Lower bounds from spin-reflection positivity for a nine-site piece of the square lattice in the Hubbard model

The sites, with one orbital each, lie on a square grid:

 1   2   3   4   5
 6   7       8   9

The 10 nearest-neighbour bonds are 1–2–3–4–5, 6–7, 8–9, 1–6, 2–7, 4–8 and 5–9. The Hamiltonian is H = −Σ tᵢⱼhᵢⱼ + U Σ nᵢ↑nᵢ↓, where hᵢⱼ = Σσ (c†ᵢσ cⱼσ + h.c.) hops along a bond. The hopping tᵢⱼ is 0.5 on 1–6, 5–9, 6–7 and 8–9, and 1 on the other bonds, with U = 12.

E(M) is the lowest energy of this finite lattice model with nine electrons and Sᶻ = M, that is, with total spin at least M. We certify these energies and the spin gap.

Bounds are rounded outwards (lower ones down, upper ones up), unless marked ≈. Differences and percentages come from the printed numbers.

Sites 1, 3, 5, 7 and 8 form one sublattice, against four in the other, and we start from half the difference, M = 1/2. Exchange particles and holes for the down spins, with a sign on one sublattice. A state becomes a 126×126 matrix W, indexed by the occupations a of five up electrons and b of five down holes. H acts as L(W) = TW + WT + D∘W, where T is the spinless hopping, ∘ multiplies entries, and D(a, b) = 60 − 12a·b. The cross term is minus a Gram matrix.

Replacing a Hermitian W by |W| can't raise that term and changes no other, so some lowest state has W₀ ⪰ 0 (Lieb). If W ≻ 0 and L(W) ⪰ eW, then E(1/2) tr(W₀W) = tr(W₀L(W)) ≥ e tr(W₀W). This matrix form of Barta's bound needs only 126×126 factorizations for 15,876 amplitudes. The one-electron levels are ±2.065, ±1.581, ±0.484 and 0 (three times). W = 1 has L(W) = 2T, so the lowest five give e ≈ 2×(−4.130) = −8.260. The best determinant found gives −1.15495 and a converged Lanczos vector −1.49805. Errors below are measured from the latter, as shares of the correlation energy between the two, 0.34310.

The matrix exp(−βT) is a projected spin-density-wave state, and multiplying its entries by exp(−gD), a Gutzwiller factor, keeps it positive. With tr W² = 1 and δ = 10⁻⁷ added to the diagonal, the largest e and the Rayleigh quotient bracket E(1/2) (a dash is below −100):

β | g = 0 | g = 0.05 | g = 0.1 | g = 0.2 | g = 0.3
0.07 | [−5.2, −0.85] | [−6.5, −0.52] | [−7.3, −0.3] | [−8.0, 0.0] | [−8.2, 0.0]
0.15 | [−2.24, −1.26] | [−4.6, −0.95] | [−6.2, −0.60] | [−7.6, −0.2] | [−8.1, 0.0]
0.2 | [−5.3, −1.23] | [−3.6, −1.13] | [−5.5, −0.76] | [−7.4, −0.2] | [−8.0, 0.0]
0.4 | [−30, 0.4] | [−4.9, −1.24] | [−3.3, −1.19] | [−6.6, −0.4] | [−7.8, −0.1]
0.7 | [–, 4.1] | [−15, −0.3] | [−3.0, −1.34] | [−5.6, −0.73] | [−7.5, −0.2]
1.5 | [–, 9.6] | [−29, 2.4] | [−8.7, −0.75] | [−4.8, −0.96] | [−7.1, −0.3]

The best lower bound here, at β = 0.15 and g = 0, errs by 216%, and the best upper bound, at β = 0.7 and g = 0.1, by 46%. Lanczos vectors grown from W = 1 needn't be positive, so δ is tuned for their lower bounds.

steps | least eigenvalue of W | δ | E(1/2) ≥ | error | E(1/2) ≤ | error
4 | 0.04 | 0.01 | −2.40 | 263% | −1.299 | 58%
8 | −0.02 | 0.03 | −2.77 | 371% | −1.447 | 15%
12 | 0.004 | 0.01 | −2.55 | 307% | −1.469 | 8.5%
16 | 8×10⁻⁴ | 0.01 | −3.31 | 528% | −1.477 | 6.1%
24 | 0.002 | 0.003 | −2.55 | 307% | −1.4948 | 0.95%
32 | −0.001 | 0.003 | −3.45 | 569% | −1.4967 | 0.39%
48 | 5×10⁻⁴ | 3×10⁻⁴ | −1.64 | 41% | −1.49804 | 0.0029%

After 141 Lanczos steps, W's eigenvalues begin 0.525, 0.269, 0.269, 0.189 and 0.189. With δ = 10⁻⁹ it proves −1.49806 ≤ E(1/2) ≤ −1.49805, in 0.2 s. Other sectors go the same way.

M | size of W | free electrons | E(M) ≥ | E(M) ≤ | E(M) − E(M − 1)
1/2 | 126 | −8.260 | −1.4981 | −1.4980 | –
3/2 | 84 | −8.260 | −1.4115 | −1.4113 | [0.0865, 0.0868]
5/2 | 36 | −7.292 | −1.3077 | −1.3076 | [0.1036, 0.1039]
7/2 | 9 | −4.130 | −0.7240 | −0.7239 | [0.5836, 0.5838]
9/2 | 1 | 0.000 | 0.0000 | 0.0000 | [0.7239, 0.7240]

So the ground state is a doublet, and the lowest state of higher spin is 0.0865 to 0.0868 above it, against 0.000 for free electrons.